Ground-state bootstrap of a loop of three Josephson junctions

Superconducting islands 1 and 2 and the ground, 0, are joined by the junctions 1–0, 1–2 (area 2) and 2–0. A junction of the default area, 1, has capacitance C and Josephson energy 4, in units of e²/2C. A further capacitance 2C joins each of 1–0 and 2–0. H = 4nᵀc⁻¹n + V, where c is the capacitance matrix in units of C, nⱼ = −i ∂/∂φⱼ counts Cooper pairs, with no cut-off, and
  V = −4 cos φ₁ − 4 cos φ₂ − 8 cos(φ₁ − φ₂).
Bound the ground energy E₀ on both sides.

Bounds, including derived ones, are rounded outwards (lower ones down, upper ones up). Gaps and growth factors come from the printed numbers.

Here c = [5, −2; −2, 5], so the charging energy is (20n₁² + 16n₁n₂ + 20n₂²)/21. The ground state is invariant under (φ₁, φ₂) → (−φ₁, −φ₂) and (φ₁, φ₂) → (φ₂, φ₁). For an angle θ, write i[H, θ] = 2κm with [θ, m] = i, and V′ = i[m, V]. The stationarity of m sin tθ is the recursion 2κt⟨m cos tθ m⟩ = ⟨V′ sin tθ⟩ − ½κt³⟨cos tθ⟩. For instance, at t = 1:
  θ = φ₁: κ = 20/21, m = n₁ + 0.4n₂, V′ = 4 sin φ₁ + 1.6 sin φ₂ + 4.8 sin(φ₁ − φ₂)
    ⟨m cos θ m⟩ = 1.05 − 0.25⟨cos φ₁⟩ + 1.26⟨cos φ₂⟩ − 1.05⟨cos 2φ₁⟩ − 0.42⟨cos(φ₁ + φ₂)⟩ + 0.42⟨cos(φ₁ − φ₂)⟩ − 1.26⟨cos(2φ₁ − φ₂)⟩
  θ = φ₁ − φ₂: κ = 8/7, m = 0.5n₁ − 0.5n₂, V′ = 2 sin φ₁ − 2 sin φ₂ + 8 sin(φ₁ − φ₂)
    ⟨m cos θ m⟩ = (28 + 7⟨cos φ₁⟩ + 7⟨cos φ₂⟩ − 4⟨cos(φ₁ − φ₂)⟩ − 7⟨cos(2φ₁ − φ₂)⟩ − 7⟨cos(φ₁ − 2φ₂)⟩ − 28⟨cos(2φ₁ − 2φ₂)⟩)/16

For a real periodic F, H is the local energy ε = (H exp F)/exp F plus a positive form in the operators ∂ⱼ − ∂ⱼF. Take
  F = 1.2 cos φ₁ + 1.2 cos φ₂ + 1.4 cos(φ₁ − φ₂)
  ∂₁F = −1.2 sin φ₁ − 1.4 sin(φ₁ − φ₂)
  ∂₂F = −1.2 sin φ₂ + 1.4 sin(φ₁ − φ₂)
  ε = (−436 − 668 cos φ₁ − 668 cos φ₂ + 120 cos 2φ₁ + 96 cos(φ₁ + φ₂) − 1216 cos(φ₁ − φ₂) + 120 cos 2φ₂ + 168 cos(2φ₁ − φ₂) + 168 cos(φ₁ − 2φ₂) + 196 cos(2φ₁ − 2φ₂))/175
A sum of squares proves ε ≥ −12.37, so E₀ ≥ −12.37. With more harmonics,
  F = 1.28 cos φ₁ + 1.28 cos φ₂ + 2.13 cos(φ₁ − φ₂) − 0.13 cos(2φ₁ − φ₂) − 0.13 cos(φ₁ − 2φ₂) − 0.05 cos(2φ₁ − 2φ₂)
  ε = (−442400 − 408082 cos φ₁ − 408082 cos φ₂ + 85248 cos 2φ₁ + 62156 cos(φ₁ + φ₂) − 571128 cos(φ₁ − φ₂) + 85248 cos 2φ₂ + 127064 cos(2φ₁ − φ₂) + 127064 cos(φ₁ − 2φ₂) − 26624 cos(3φ₁ − φ₂) + 241558 cos(2φ₁ − 2φ₂) − 26624 cos(φ₁ − 3φ₂) − 57522 cos(3φ₁ − 2φ₂) − 57522 cos(2φ₁ − 3φ₂) + 2873 cos(4φ₁ − 2φ₂) − 22180 cos(3φ₁ − 3φ₂) + 2873 cos(2φ₁ − 4φ₂) + 2340 cos(4φ₁ − 3φ₂) + 2340 cos(3φ₁ − 4φ₂) + 600 cos(4φ₁ − 4φ₂))/105000
Now ε ≥ −12.23, so E₀ ≥ −12.23.

At level L, an operator O combines products of up to L of V's exponentials, and of up to L − 1 with one nⱼ. Every state has ⟨O†O⟩ ≥ 0, and the ground state is stationary and has ⟨O†[H, O]⟩ ≥ 0 too. The least and greatest ⟨H⟩ that they allow bound E₀, by exactly checked semidefinite duals. The gap is from the lower bound to the best trial energy, relative to the zero-point energy, E₀ − min V ≈ 3.89.

L | operators | lower, from ⟨O†O⟩ alone | lower | upper | gap | seconds
1 | 9 | −12.32 | −12.29 | none | 0.047 | 0.1
2 | 33 | −12.1117 | −12.10807 | −11.66 | 1.8×10⁻⁴ | 0.3
3 | 75 | −12.10760 | −12.1073751 | −12.1031 | 2.4×10⁻⁶ | 1

Trial states give E₀ ≤ −11.42 (a product state) and E₀ ≤ −12.1073656 (all |nⱼ| ≤ 15). With constraints left out at level 2:

restriction | lower | distance from the best trial energy grows by
no exponential multiplies an nⱼ | −12.133 | ×36
only multiples of one term's angle | −12.1085 | ×1.6
⟨O†[H, O]⟩ ≥ 0 only at level 1, stationarity kept | −12.1115 | ×5.9
no product of two exponentials | −12.1134 | ×8.6
no new operator uses φ₁ − φ₂ | −12.1094 | ×2.9

The constraints bound other means too. The last two columns are uncertified.

mean of | certified at level 2, with ⟨H⟩ ≤ the trial energy | an optimum of ⟨O†O⟩ ≥ 0 at level 1 | product state
cos φ₁ | [0.86795, 0.86819] | 0.87 | 0.90
cos(φ₁ − φ₂) | [0.88013, 0.88028] | 0.88 | 0.80
n₁² | [1.2635, 1.2647] | 1.13 | 1.15
n₁n₂ | [−0.6946, −0.6934] | −0.63 | 0 within 10⁻⁴

O = −sin φ₁ − sin φ₂ has zero mean, ⟨O[H, O]⟩ ≤ 2.076 and ⟨O²⟩ ≥ 0.665, so E₁ − E₀ ≤ 3.122 (diagonalization gives 3.036). With a flux phase of π/2 on junction 1–2 instead, level 2 and a trial state put E₀ in [−10.45305, −10.45242], higher by at least 1.65. With a flux phase of π on junction 1–2 instead, level 2 and a trial state put E₀ in [−6.4713, −6.4667], higher by at least 5.63. The harmonic approximation min V + ½Σω, with min V ≈ −16 and ω ≈ 3.27, 4.78, gives −11.975, which is provably too high.